Rydberg blockade on a 22-site patch of the honeycomb lattice, at detuning Δ = 0

22 atoms sit on a triangular grid of spacing 1 (dots are empty):
   .   .   .   1   2   .   .
 .   .   3   4   .   5   6
   7   8   .   9  10   .  11
12   .  13  14   .  15  16
  17  18   .  19  20   .   .
 .   .  21  22   .   .   .
A radius of 1.9 blockades 69 pairs. No such pair may be doubly excited. In units of half the Rabi frequency, H = −Σ σˣᵢ − Δk on the allowed configurations, where k counts excited atoms and Δ = 0. Bound the lowest energy E₀.

Bounds, including those on Hψ/ψ, ⟨k⟩ and the cliques' levels, are rounded outwards (lower ones down, upper ones up). Widths come from the printed bounds.

Keeping the blockade only inside the cliques {1,3,4,9}, {2,5,6,10}, {7,8,12}, {11,15,16}, {13,17,18,21}, {14,19,20,22} enlarges the space, which can only lower the energy. Each clique is then a superatom whose drive grows as √size, with lowest level −√4 = −2 and −√3 > −1.733, so E₀ ≥ −4×2 − 2×1.733 = −11.466.

Off-diagonal elements are ≤ 0, so E₀ ≥ min Hψ/ψ for any ψ > 0 (Barta). The N(k) configurations with k excitations leave at most F(k) atoms free to be excited. Take ψ = 0.52ᵏ. Then Hψ/ψ (last column) is lowest for an excited set that leaves the most free:
k | N | such a set | its free atoms | F | −k/0.52 − 0.52F ≥
0 | 1 | {} | {1…22} | 22 | −11.44
1 | 22 | {11} | {1,2,3,4,7,8,9,10,12,13,14,17…22} | 17 | −10.77
2 | 162 | {2,11} | {3,7,8,9,12,13,14,17…22} | 13 | −10.61
3 | 488 | {1,6,15} | {7,8,12,13,14,17,18,21,22} | 9 | −10.45
4 | 595 | {2,9,11,20} | {7,8,12,17,18,21} | 6 | −10.82
5 | 248 | {2,3,12,14,21} | {11,15,16} | 3 | −11.18
6 | 24 | {1,6,7,14,15,21} | {} | 0 | −11.54
So this ψ gives E₀ ≥ −11.54. From above, ψ = 0.45ᵏ weights the rows by N×0.2025ᵏ ≈ 1, 4.46, 6.64, 4.05, 1.00, 0.0844, 0.00165. The unrounded weights give ⟨k⟩ ≥ 1.9917, so E₀ ≤ −(2/0.45)⟨k⟩ ≤ −8.85.

Now let ψ be any function of k. Barta gives E₀ ≥ −10.69 if every ratio r(k) = ψ(k+1)/ψ(k) has F(k)r(k) ≤ 10.69 − k/r(k−1). Rounding each down:
  r(0) = 10.69/22 → 0.485
  r(1) = (10.69 − 1/0.485)/17 → 0.507
  r(2) = (10.69 − 2/0.507)/13 → 0.518
  r(3) = (10.69 − 3/0.518)/9 → 0.544
  r(4) = (10.69 − 4/0.544)/6 → 0.556
  r(5) = (10.69 − 5/0.556)/3 → 0.565
and finally 10.69 − 6/0.565 ≈ 0.071 ≥ 0. This is a tridiagonal eigenproblem with squared off-diagonals (k+1)F(k) = 22, 34, 39, 36, 30, 18. Rayleigh's upper bound replaces F(k) by its mean (k+1)N(k+1)/N(k), giving 22, 2²×162/22 ≈ 29.5, 3²×488/162 ≈ 27.1, 4²×595/488 ≈ 19.5, 5²×248/595 ≈ 10.4, 6²×24/248 ≈ 3.48.

Or each excited atom brings its own factor:
atoms | neighbours | factor | true occupation ≈
11, 12 | 11: {5,6,15,16} | 0.64 | 0.17
1, 22 | 1: {2,3,4,5,9} | 0.52 | 0.12
2, 21 | 2: {1,4,5,6,10} | 0.52 | 0.14
6, 17 | 6: {2,5,10,11,16} | 0.52 | 0.10
7, 16 | 7: {3,8,12,13,17} | 0.55 | 0.11
3, 20 | 3: {1,4,7,8,9,13} | 0.46 | 0.11
4, 19 | 4: {1,2,3,8,9,10,14} | 0.52 | 0.07
5, 18 | 5: {1,2,6,9,10,11,15} | 0.51 | 0.06
8, 15 | 8: {3,4,7,12,13,14,18} | 0.54 | 0.08
9, 14 | 9: {1,3,4,5,10,13,14,15,19} | 0.5 | 0.07
10, 13 | 10: {2,4,5,6,9,14,15,16,20} | 0.45 | 0.05
Of the 1540 configurations, none is worse than the first of these three:
  none excited, all free: −8×0.52 − 2×0.46 − 2×0.51 − 2×0.55 − 2×0.54 − 2×0.5 − 2×0.45 − 2×0.64 ≥ −11.460
  {1,6,7,14,15,21} excited, none free: −3/0.52 − 1/0.55 − 1/0.5 − 1/0.54 ≥ −11.440
  {2,7,9,11,18,20} excited, none free: −1/0.52 − 1/0.55 − 1/0.5 − 1/0.64 − 1/0.51 − 1/0.46 ≥ −11.439
So E₀ ≥ −11.460, against −11.54 with one factor.

Barta's and Rayleigh's bounds, each optimized separately, with parameters counted after symmetry and widths relative to the 9.0131 that driving provably gains:
  ψ(k), from the two tridiagonal eigenvalues (6 parameters): [−10.6836, −8.8810], 20%
  a factor per excited atom (11 parameters): [−11.4409, −8.9492], 28%
  × a function of k (16 parameters): [−10.3864, −8.9671], 16%
  × a factor per free atom (27 parameters, 0.2 s): [−9.2401, −9.0099], 2.6%
  × pair factors at distance 2 in the blockade graph (68 parameters, 1 s): [−9.1242, −9.0113], 1.3%
  eigenvector (all 1540 configurations): [−9.0132, −9.0131]

Elsewhere ψ(k) gives [−4.44, −4.14] at Δ = −4, [−18.05, −14.70] at Δ = 2 and [−120.90, −120.17] at Δ = 20. For large Δ the ends approach −6Δ − 18/Δ and −6Δ − 3.48/Δ.